Ge–D stretches of (fluoromethyl)germane, deuterated, with 2 quanta

In (fluoromethyl)germane (SMILES F[CH2][GeH3]), take 3 Ge–D bonds that share their Ge atom (with D in place of H), namely those of the GeD₃ group, and no other motion. With Δrᵢ a bond's extension and Morse parameters a = (1.45, 1.45, 1.44) Å⁻¹, let xᵢ = aᵢΔrᵢ ∈ ℝ, pᵢ = −i∂/∂xᵢ and yᵢ = 1 − exp(−xᵢ). Masses, angles and B3LYP/def2-SVP force constants, rounded, give in cm⁻¹

H = 18.1(p₁² + p₂²) + 17.8p₃² − 0.32(p₁p₂ + p₁p₃ + p₂p₃) + 32300(y₁² + y₂²) + 32200y₃² + 140y₁y₂ + 100(y₁y₃ + y₂y₃).

With eigenvalues E₀ ≤ E₁ ≤ … counted by multiplicity, enclose the cluster E₄ to E₉, in which the bonds share 2 quanta. All claims are about this model, not about experiment.

Bounds, including derived ones and the highest Ritz value, are rounded outwards (lower ones down, upper ones up), and the fraction paid for each cross term is rounded up. Percentages come from the printed numbers.

Uncoupled, the Morse levels are 1529.222(v + ½) − 18.1(v + ½)² for bonds 1, 2 and 1514.147(v + ½) − 17.8(v + ½)² for bond 3. In products of those states the cluster's diagonal energies are 5222.8 for |200⟩, |020⟩; 5259.1 for |110⟩; 5244.6 for |101⟩, |011⟩; 5194.4 for |002⟩. Moving one quantum gives elements such as ⟨200|H|110⟩ = −6.8, ⟨200|H|101⟩ = −7.5, ⟨110|H|101⟩ = −5.4 and ⟨101|H|011⟩ = −4.9; for harmonic bonds 1 and 2 with a single quantum it would be −0.16·42.24 + 70/42.24 = −5.1, where 42.24 is √(32300/18.1). The eigenvalues of this block are the usual local-mode estimate, and are not bounds.

To count levels, pay for each cross term out of its two squares (2|ab| ≤ a² + b²). That leaves 0.982 of the pᵢ² terms and (0.995, 0.995, 0.996) of the yᵢ² terms, so H is at least a sum of Morse oscillators with levels 1511.603(v + ½) − 17.7742(v + ½)² for bonds 1, 2 and 1497.454(v + ½) − 17.4796(v + ½)² for bond 3. It gives E₄ ≥ 5137.1, which is 54.6 too low. But it has just 10 states with at most 2 quanta, and the lowest of the others, |003⟩, proves E₁₀ ≥ 6529.6.

That is 1267 above the highest Ritz value in those 10 products, 5263.10, so Temple's inequality, with that Ritz vector's variance, gives E₉ ≥ 5262.79. For the other levels it would divide by spacings inside the cluster. Lehmann's method needs only the outer gap: if (H − λ)(H − 6529.6) is negative on a j-dimensional space, then E_(10−j) > λ. The table gives the distance between Lehmann's and Ritz's bounds before rounding (but with their floating-point margins), for three levels and for the widest in the cluster, which is also given relative to the cluster's spread of 71.2.

quanta in the basis | functions | E₀ | E₄ | E₉ | widest | widest/spread | time
≤ 2 | 10 | 0.0022 | 0.38 | 0.31 | 0.45 | 0.63% | 40 ms
≤ 4 | 35 | 5.0×10⁻⁶ | 0.027 | 0.020 | 0.034 | 0.048% | 60 ms
≤ 6 | 84 | 6.7×10⁻⁸ | 0.00011 | 8.8×10⁻⁵ | 0.00012 | 0.00017% | 100 ms
≤ 8 | 165 | 6.8×10⁻⁸ | 8.1×10⁻⁷ | 6.2×10⁻⁷ | 9.0×10⁻⁷ | 1.3×10⁻⁶% | 500 ms

The best enclosures are 2272.77858 ≤ E₀ ≤ 2272.77859 and the following. The last column is the Ritz state's weight on products with all quanta in one bond, uncertified.

level | enclosure | block's eigenvalue | which is | weight
E₄ | [5191.71736, 5191.71737] | 5191.885 | too high | 0.94
E₅ | [5217.04155, 5217.04156] | 5217.232 | too high | 0.83
E₆ | [5220.80137, 5220.80138] | 5220.965 | too high | 0.93
E₇ | [5243.57845, 5243.57846] | 5243.712 | too high | 0.19
E₈ | [5251.36912, 5251.36913] | 5251.482 | too high | 0.06
E₉ | [5262.96693, 5262.96694] | 5263.091 | too high | 0.03

The same calculation encloses the lower clusters. The lowest 3 levels of a cluster span [23.692, 23.693] with 1 quantum and [29.084, 29.085] with 2. So for these Ge–D bonds the span provably grows from 1 to 2 quanta.

Gaps and ratios use the printed bounds unless stated. Intermediate decimals and uncertified values are each rounded from full precision.